Thermal magnetization of the spin-½ XY antiferromagnet in a field on the chain of linked triangles at T = 4

The infinite chain of linked triangles has sites A, B and C in each cell (x). With a bare letter meaning cell 0, the bonds of type 1 are the translates of A–B, A–C and B–C; those of type 2 are the translates of A–C(−1). Each site has Pauli matrices X, Y, Z, and H is the sum of XᵢXⱼ + YᵢYⱼ over bonds of type 1, (1/4) XᵢXⱼ + (1/4) YᵢYⱼ over bonds of type 2 and −Zᵢ over sites. Bound ⟨Z₁⟩, where spin 1 is on A, in any equilibrium state at temperature T = 4 that has all of H's symmetries.

Bounds are rounded outwards (lower ones down, upper ones up), unless marked "about". Gaps come from the printed numbers.

In equilibrium no local operator a can lower the free energy, which gives the energy–entropy balance ⟨a†[H,a]⟩/T ≥ ⟨a†a⟩ ln(⟨a†a⟩/⟨aa†⟩). The right side is convex, and so at least its tangent (1 + t)⟨a†a⟩ − c⟨aa†⟩ whenever c ≥ eᵗ.

Number the nearby sites 2 = B, 3 = C, 4 = C(−1). Then [H, X₁] = −2iZ₁Y₂ − 2iZ₁Y₃ − (1/2)iZ₁Y₄ − 2iY₁ and [H, Z₁] = −2iY₁X₂ + 2iX₁Y₂ − 2iY₁X₃ + 2iX₁Y₃ − (1/2)iY₁X₄ + (1/2)iX₁Y₄, and so on. Symmetry, with complex conjugation, reduces the averages needed below to m₁ = ⟨Z₁⟩, m₂ = ⟨X₁X₂⟩, m₃ = ⟨X₁X₃⟩ and m₄ = ⟨X₁X₄⟩. Each inequality is scaled to whole numbers.

For a lower bound:
a = X₁ + iY₁ has ⟨a†a⟩ = 2 − 2m₁, ⟨aa†⟩ = 2 + 2m₁ and ⟨a†[H,a]⟩ = −4 + 4m₁ − 4m₂ − 4m₃ − m₄, and with t = 1/8, c = 17/15 gives −59 + 331m₁ − 60m₂ − 60m₃ − 15m₄ ≥ 0.
The positive operator (1 + X₂X₃)(1 + X₁X₃) gives 1 + 2m₂ + m₃ ≥ 0.
Added with weights 1, 29, these make −30 + 331m₁ − 2m₂ − 31m₃ − 15m₄ ≥ 0. As no m exceeds 1 in size, m₁ ≥ −18/331, about −0.054.

For an upper bound:
a = X₁ − iY₁ has ⟨a†a⟩ = 2 + 2m₁, ⟨aa†⟩ = 2 − 2m₁ and ⟨a†[H,a]⟩ = 4 + 4m₁ − 4m₂ − 4m₃ − m₄, and with t = 1, c = 11/4 gives 10 − 34m₁ − 4m₂ − 4m₃ − m₄ ≥ 0.
The positive operator (1 + X₂X₃)(1 + X₁X₃) gives 1 + 2m₂ + m₃ ≥ 0.
Added with weights 1, 2, these make 12 − 34m₁ − 2m₃ − m₄ ≥ 0. As no m exceeds 1 in size, m₁ ≤ 15/34, about 0.441.

Imposing this for every a on k connected sites, at 12 equally spaced t up to ±1.375, with stationarity and positive density matrices on k + 1 sites, is a semidefinite program. Gaps are relative to a 14-site cluster's uncertified 0.22.
k | shapes of k sites | unknown averages | m₁ ≥ | m₁ ≤ | gap | time
1 | 2 | 8 | −0.177 | 0.463 | 291% | 0.3 s
2 | 3 | 23 | 0.129 | 0.308 | 81% | 0.4 s
3 | 3 | 104 | 0.205 | 0.237 | 15% | 3 s

At k = 3, the range is [−1.000, 1.000] without the balance inequalities, [0.202, 0.376] with only the negative t, [0.154, 0.237] with only the positive t, and [0.200, 0.242] with four t up to ±1.125. Leaving out stationarity gives [0.198, 0.244]. At other temperatures, with the t spaced to suit, it is [0.061, 0.063] at T = 16, [0.116, 0.125] at T = 8, [0.300, 0.394] at T = 2 and [0.351, 0.540] at T = 1.